Temple and Lehmann bounds for a Coulomb, logarithmic and linear potential for bottomonium in the s wave

In the continuum in three dimensions, H = −0.2∇² + V(r), in GeV and GeV⁻¹, for two quarks of mass 5, with V(r) = −0.25/r + 0.2 ln r + 0.1r. Bound the lowest level E with ℓ = 0, using N-term polynomials in r times r e^(−1.25r) or in r² times r e^(−0.5r²) as reduced radial functions. Errors are relative to the kinetic energy.

Bounds are rounded outwards (lower ones down, upper ones up), and Temple's parameter ρ is rounded down. Errors and the gap come from the printed numbers.

Temple's bound, E ≥ ⟨H⟩ − σ²/(ρ − ⟨H⟩) with σ² = ⟨H²⟩ − ⟨H⟩², follows from (H − E)(H − ρ) ≥ 0. It needs a ρ above ⟨H⟩ and no higher than the rest of this sector's spectrum. Interval arithmetic shows V ≥ 0.6663 − 0.914/r. That Coulomb potential, a constant plus 0.2[−b/r] with b = 4.57, adds 0.2[−b²/(2n + 2)²] to that constant for n nodes. It therefore has its second level at 0.6663 + 0.2[−(4.57/4)²] ≈ 0.4052, so take ρ = 0.4. For reference, node counting gives 0.111904852 < E < 0.111904853, with a kinetic energy near 0.310. The tables give the N-term Ritz upper bound, that state's variance and Temple bound, and Lehmann's lower bound. Brackets give errors from the middle of the node count's interval.

For u = r e^(−1.25r), Hu/u = 0.25/r − 0.3125 + 0.1r + 0.2 ln r. ⟨1/r⟩ = 5/4 = 1.25, ⟨r⟩ = 6/5 = 1.2 and ⟨ln r⟩ ≈ 0.00649360, so ⟨H⟩ ≈ 0.121299. The square is 0.0625/r² − 0.15625/r + 0.14765625 − 0.0625r + 0.01r² + 0.04 ln²(r) + 0.1 ln(r)/r − 0.125 ln r + 0.04r ln r, so ⟨H²⟩ ≈ 0.195313 − 0.195313 + 0.147656 − 0.075000 + 0.019200 + 0.015799 − 0.061688 − 0.000812 + 0.016312 ≈ 0.061467 and σ² ≈ 0.046754. Temple subtracts 0.046754/0.27870 ≈ 0.1678.
With u normalized and ru added, the matrices of 1, H and H² are S ≈ [[1, 1.2], [1.2, 1.92]], H ≈ [[0.121299, 0.148558], [0.148558, 0.510494]] and G ≈ [[0.061467, −0.0546468], [−0.0546468, 0.376434]]. From the unrounded entries, Ritz's equation is λ² − 0.805931λ + 0.0830262 ≈ 0. Lehmann's bound, the best Temple bound in the span, is the root below ρ of det(G − ρH − λ(H − ρS)), here λ² − 3.33328λ + 0.283095 ≈ 0.
N | Ritz | its σ² | its Temple bound | Lehmann
1 | 0.1213 (3.0%) | 0.0468 | −0.047 (51%) | −0.047 (51%)
2 | 0.1213 (3.0%) | 0.04968 | −0.057 (54%) | 0.087 (8.0%)
3 | 0.1134 (0.48%) | 0.00626 | 0.091 (6.7%) | 0.1078 (1.3%)
4 | 0.111941 (0.012%) | 0.0000513 | 0.11176 (0.047%) | 0.11178 (0.040%)
6 | 0.1119090 (0.0013%) | 0.00001644 | 0.111851 (0.017%) | 0.111853 (0.017%)
8 | 0.11190525 (0.00013%) | 0.0000434 | 0.11175 (0.050%) | 0.111862 (0.014%)
At N = 8 (0.2 s), the Ritz state's innermost 1% of probability carries 96% of σ², and its outermost 1% carries under 1%. The node count's ρ = 0.563 would take Lehmann's bound to 0.111882 (0.0074%).

For u = r e^(−0.5r²), Hu/u = −0.25/r + 0.6 + 0.1r − 0.2r² + 0.2 ln r. ⟨1/r⟩ = 2/√π ≈ 1.12838, ⟨r⟩ = 2/√π ≈ 1.12838, ⟨r²⟩ = 3/2 = 1.5 and ⟨ln r⟩ ≈ 0.0182450, so ⟨H⟩ ≈ 0.134392. The square is 0.0625/r² − 0.3/r + 0.31 + 0.22r − 0.23r² − 0.04r³ + 0.04r⁴ + 0.04 ln²(r) − 0.1 ln(r)/r + 0.24 ln r + 0.04r ln r − 0.08r² ln r, so ⟨H²⟩ ≈ 0.12500 − 0.33851 + 0.31000 + 0.24824 − 0.34500 − 0.09027 + 0.15000 + 0.00936 + 0.03257 + 0.00438 + 0.00954 − 0.04219 ≈ 0.07312 and σ² ≈ 0.05506. Temple subtracts 0.05506/0.2656 ≈ 0.2073.
Adding r²u gives S ≈ [[1, 1.5], [1.5, 3.75]], H ≈ [[0.134392, 0.199055], [0.199055, 1.35152]] and G ≈ [[0.0731172, 0.0687986], [0.0687986, 0.94514]]. From the unrounded entries, Ritz's equation is λ² − 0.838886λ + 0.0946741 ≈ 0. Lehmann's is λ² − 0.980878λ − 0.0635898 ≈ 0.
N | Ritz | its σ² | its Temple bound | Lehmann
1 | 0.135 (7.5%) | 0.0551 | −0.073 (60%) | −0.073 (60%)
2 | 0.1344 (7.3%) | 0.05482 | −0.073 (60%) | −0.062 (56%)
3 | 0.1195 (2.5%) | 0.04245 | −0.032 (46%) | 0.0006 (36%)
4 | 0.1185 (2.1%) | 0.0417 | −0.030 (46%) | 0.0006 (36%)
6 | 0.1153 (1.1%) | 0.0360 | −0.012 (40%) | 0.017 (31%)
8 | 0.1141 (0.71%) | 0.0323 | 0.001 (36%) | 0.026 (28%)
At N = 8 (1 s), the Ritz state's innermost 1% of probability carries 80% of σ², and its outermost 1% carries 1%.

With ρ = 0.4, the tables give at best 0.111862 ≤ E ≤ 0.11190525, a gap of 0.014%.